Quantum bond vibrations in a C₂₃H₁₃⁺ skeleton with six six-membered rings

In a Su–Schrieffer–Heeger model without Coulomb terms, 22 π electrons in all, each of spin ½, move on 23 carbon atoms, bonded along 1–2–3–4–5–6–7–8–9–10–11–12–13–14–1, 2–23–22–21–4, 3–12, 5–10, 6–19–20–21, 8–18–17–16–15–9. The one-electron matrix h has −t on each of the 28 bonds, and each t is the coordinate of its own untruncated oscillator, with the potential (t − 1)²/κ and the quantum ω. In units of an unstrained bond's hopping, κ = 0.8 and ω = 0.05. Enclose the ground energy E, counted from the free oscillators' zero-point energy.

Bounds are rounded outwards (lower ones down, upper ones up), and both terms of a bond's energy are rounded so as to lower it. The tables' gaps come from the printed numbers.

At t = 1, det(x + h) = x(x²² − 28x²⁰ + 335x¹⁸ − 2257x¹⁶ + 9499x¹⁴ − 26180x¹² + 48131x¹⁰ − 58904x⁸ + 46903x⁶ − 23062x⁴ + 6274x² − 711). The occupied Hückel levels are −2.617, −2.274, −2.009, −1.782, −1.549, −1.340, −1.208, −1.136, −0.904, −0.798, −0.609, which give −32.452. A Lewis structure that doubles 2–23, 3–12, 4–5, 6–7, 8–18, 9–15, 10–11, 13–14, 16–17, 19–20, 21–22, at t = 1.8, gives E ≤ −11·2.8 = −30.8.

At any geometry the electrons' energy is at least −tr|X| − μ, with X = h − μ, and tr|X| ≤ tr(A + XA⁻¹X)/2 for every matrix A > 0. That is quadratic in the t's, so H lies above a set of softened harmonic oscillators. For μ = 0 and a diagonal A, each atom adds −A/2. A bond gains −ct², with c the mean of 1/A on its two atoms, and its ground energy is −c/(1 − κc) + (ω/2)(√(1 − κc) − 1).
A = 2.4, as in McClelland's bound, gives E ≥ −23·1.2 − 28(0.625 + 0.0046) = −45.2288. Better, take A = 2.2 on the 13 atoms with two bonds and 2.6 on the ten atoms with three bonds:
seven bonds of type 2–2: c = 5/11, 1 − κc = 7/11, energy −0.7143 − 0.0051
twelve bonds of type 2–3: c = 60/143, 1 − κc = 95/143, energy −0.6316 − 0.0047
nine bonds of type 3–3: c = 5/13, 1 − κc = 9/13, energy −0.5556 − 0.0042
So E ≥ −(13·2.2 + 10·2.6)/2 − 7·0.7194 − 12·0.6363 − 9·0.5598 = −45.0096.

From above, relaxing the bonds to t = 1 + κp, with p the bond order, moves the levels to −3.76, −3.31, −2.95, −2.64, −2.28, −1.98, −1.80, −1.65, −1.33, −1.23, −0.98, at an elastic cost of 7.691. From the unrounded levels, that determinant gives E ≤ −40.123, and mixing in states with one phonon and one electron–hole pair gives E ≤ −40.176 (40 ms). The unrounded levels' HOMO–LUMO gap goes from 0.609 to 0.975. The tables give upper minus lower bound relative to the upper bound's gain over Hückel, here 7.724. The choice A = |X|, with μ at the Fermi level, makes the inequality exact at one geometry. At the relaxed one its diagonal is 1.92, 2.31, 2.25, 2.27, 2.23, 2.31, 1.83, 2.33, 2.25, 2.29, 1.85, 2.33, 1.92, 2.06, 1.99, 2.01, 2.04, 1.96, 1.96, 1.99, 2.27, 1.99, 1.96. The first two rows are worked above, and each later bound is a separate certificate with a full matrix A.
A | E ≥ | gap
a number | −45.2288 | 65%
by number of bonds | −45.0096 | 63%
|X| with every t ≈ 1.46 | −40.554 | 4.9%
|X| at the relaxed geometry | −40.350 | 2.3%
optimized (70 ms) | −40.344 | 2.2%

At the relaxed geometry the comparison potential touches the true one and is convex, so for classical nuclei that geometry is the global minimum (to 10⁻⁶ in energy). The optimized A leaves frequencies of 0.51 to 0.82 times ω. Against the determinant it loses 0.221, 1.7% of that in the potential's minimum and 98.3% in zero-point energy, while the phonon admixture gains 0.053. Uncertified:
bonds | Hückel p | relaxed t | mean t in the lower bound
1–2 | 0.57 | 1.47 | 1.46
1–14 | 0.66 | 1.53 | 1.53
2–3 | 0.53 | 1.43 | 1.43
2–23 | 0.52 | 1.39 | 1.39
3–4 | 0.53 | 1.42 | 1.42
3–12 | 0.51 | 1.41 | 1.41
4–5 | 0.54 | 1.43 | 1.43
4–21 | 0.52 | 1.43 | 1.42
5–6 | 0.51 | 1.41 | 1.40
5–10 | 0.52 | 1.41 | 1.41
6–7 | 0.60 | 1.50 | 1.49
6–19 | 0.51 | 1.38 | 1.38
7–8, 11–12 | 0.56 | 1.44 | 1.44
8–9 | 0.52 | 1.43 | 1.43
8–18 | 0.55 | 1.43 | 1.43
9–10 | 0.45 | 1.34 | 1.34
9–15 | 0.60 | 1.48 | 1.47
10–11 | 0.63 | 1.52 | 1.51
12–13 | 0.56 | 1.45 | 1.45
13–14 | 0.68 | 1.55 | 1.54
15–16 | 0.69 | 1.57 | 1.56
16–17 | 0.62 | 1.47 | 1.47
17–18 | 0.71 | 1.59 | 1.58
19–20 | 0.75 | 1.62 | 1.62
20–21 | 0.54 | 1.41 | 1.41
21–22 | 0.54 | 1.42 | 1.41
22–23 | 0.75 | 1.62 | 1.61

one change | range of relaxed t | E ≥, relaxed A | E ≥, optimized A | E ≤ | gap
ω = 0.03 | as above | −40.260 | −40.257 | −40.155 | 1.3%
ω = 0.3 | as above | −41.481 | −41.359 | −40.397 | 12%
ω = 0.5 | as above | −42.385 | −42.110 | −40.540 | 19%
ω = 1 | as above | −44.645 | −43.848 | −40.823 | 36%
κ = 0.1 | 1.04 to 1.08 | −33.443 | −33.442 | −33.417 | 2.6%
κ = 0.2 | 1.09 to 1.15 | −34.432 | −34.431 | −34.383 | 2.5%
κ = 0.3 | 1.13 to 1.23 | −35.420 | −35.418 | −35.349 | 2.4%
κ = 1.2 | 1.50 to 1.95 | −44.298 | −44.283 | −44.041 | 2.1%
κ = 1.5 | 1.61 to 2.21 | unstable | −47.247 | −46.945 | 2.1%